Tangent bounds for a 2D quantum dot with 12 electrons (8 up, 4 down) at coupling 4

In the 2D continuum and in oscillator units, 12 electrons (8 up, 4 down) have H = Σ (pᵢ² + rᵢ²)/2 + Σ 4/rᵢⱼ, with 66 pairs. Bound the lowest energy E.

Final and intermediate bounds are rounded outwards (lower ones down, upper ones up), with their coefficients rounded in the safe direction. Gaps come from the printed bounds.

1. No repulsion. The shells hold 1, 2, 3, 2 up and 1, 2, 1 down, with 18 quanta in all, so E ≥ 18 + 12 = 30.

2. One tangent. 1/r is convex in r², so 1/r ≥ 3/(2d) − r²/(2d³) for any d > 0, which leaves a solvable oscillator. The sum of rᵢⱼ² is the particle number times the sum of squared distances from the centre of mass, so only the relative modes soften, to a frequency Ω. Here Ω² = 1 − 48/d³ and the constant is 396/d. Filling shells, the relative modes give at least 29Ω. At and near the optimized d:
d = 3.8: Ω = √(1 − 48/3.8³) ≥ 0.3538 and E ≥ 1 + 29·0.3538 + 396/3.8 ≥ 115.47
d = 4.8: Ω = √(1 − 48/4.8³) ≥ 0.7523 and E ≥ 1 + 29·0.7523 + 396/4.8 ≥ 105.31

3. A tangent for each kind of pair. Take d = 3.7 for the 32 ↑↓ pairs, 3.9 for the 28 ↑↑ pairs and 3.9 for the six ↓↓ pairs.
The ↑ and ↓ clouds oscillate against each other at √(1 − 48/3.7³) ≥ 0.2288.
Within ↑ there are at least 21 quanta with zero-point motion, at √(1 − 32/3.9³ − 16/3.7³) ≥ 0.3803.
Within ↓ there are at least 7 quanta with zero-point motion, at √(1 − 16/3.9³ − 32/3.7³) ≥ 0.3138.
E ≥ 1 + 0.2288 + 21·0.3803 + 7·0.3138 + 192/3.7 + 168/3.9 + 36/3.9 ≥ 115.61.

4. A determinant. Fill the unit oscillator's orbitals, labelled by right and left circular quanta: (0,0) (1,0) (0,1) (2,0) (1,1) (0,2) (3,0) (0,3) for spin up; (0,0) (1,0) (0,1) (2,0) for spin down. The pair distribution follows from the form factors ⟨a|e^(ik·r)|b⟩, quoted without e^(−x/2), where x = k²/2. Each mode contributes the Laguerre polynomial Lₙ(y) on the diagonal, and the squared modulus (m!/n!)y^(n−m)[Lₘ^(n−m)(y)]² between m < n quanta, with y = x/2.
The diagonal form factors sum to 12 − 9x + 11x²/8 − x³/24, whose square is 144 − 216x + 114x² − 103x³/4 + 169x⁴/64 − 11x⁵/96 + x⁶/576.
Exchange removes the sum of all squared moduli, 8 + 11x²/2 − x³ + 23x⁴/96 + x⁵/96 + x⁶/576 (spin up) and 4 + 3x²/2 + x⁴/64 (spin down).
Halving the rest, Σ⟨e^(ik·rᵢⱼ)⟩ = (66 − 108x + 107x²/2 − 99x³/8 + 229x⁴/192 − x⁵/16)e^(−x). By Fourier transformation, xʲe^(−x) adds to ⟨rˢ⟩ the Gaussian's value times (−s/2)(1 − s/2)…(j − 1 − s/2).
In Σ⟨1/rᵢⱼ⟩ the powers of x count as 1, 1/2, 3/4, 15/8, … times √(π/2), which gives (66 − 54 + 321/8 − 1485/64 + 8015/1024 − 945/512)·√(π/2) ≤ 43.745.
No particle can lose a quantum, so the centre of mass is in its ground state, and the relative motion has the oscillator energy 18 + 11 = 29, half of it kinetic.

5. The upper bound. Stretching only the relative coordinates by t gives ⟨H⟩ ≤ 1 + 29/(2t²) + 29t²/2 + 174.98/t. At t = 1.87, E ≤ 149.43.

Result: 115.61 ≤ E ≤ 149.43. Relative to the trial energy's rise above step 1, 119.43, the gaps are 28.4% (one tangent) and 28.3% (tangents by spin). The trial state's pairs have an rms distance of 1.87·√(12·29/66) ≈ 4.29 and a mean 1/r of 0.354, where step 2's tangent at d = 3.8 credits them with 0.227.

The single tangent and the same determinant at other couplings, with gaps relative to the upper bound's rise above 30:
Coupling 0.8: 51.089 ≤ 1 + 29·√(1 − 9.6/2.7³) + 79.2/2.7 ≤ E ≤ 1 + (29/2)(1.26² + 1/1.26²) + 34.996/1.26 ≤ 60.929, a gap of 31.8%
Coupling 2.4: 85.95 ≤ 1 + 29·√(1 − 28.8/3.34³) + 237.6/3.34 ≤ E ≤ 1 + (29/2)(1.6² + 1/1.6²) + 104.988/1.6 ≤ 109.41, a gap of 29.5%
Coupling 6: 148.05 ≤ 1 + 29·√(1 − 72/4.3³) + 594/4.3 ≤ E ≤ 1 + (29/2)(2.1² + 1/2.1²) + 262.47/2.1 ≤ 193.22, a gap of 27.7%
Coupling 10: 204.8 ≤ 1 + 29·√(1 − 120/5³) + 990/5 ≤ E ≤ 1 + (29/2)(2.5² + 1/2.5²) + 437.45/2.5 ≤ 268.93, a gap of 26.8%
Coupling 20: 321.5 ≤ 1 + 29·√(1 − 240/6.25³) + 1980/6.25 ≤ E ≤ 1 + (29/2)(3.1² + 1/3.1²) + 874.9/3.1 ≤ 424.1, a gap of 26.0%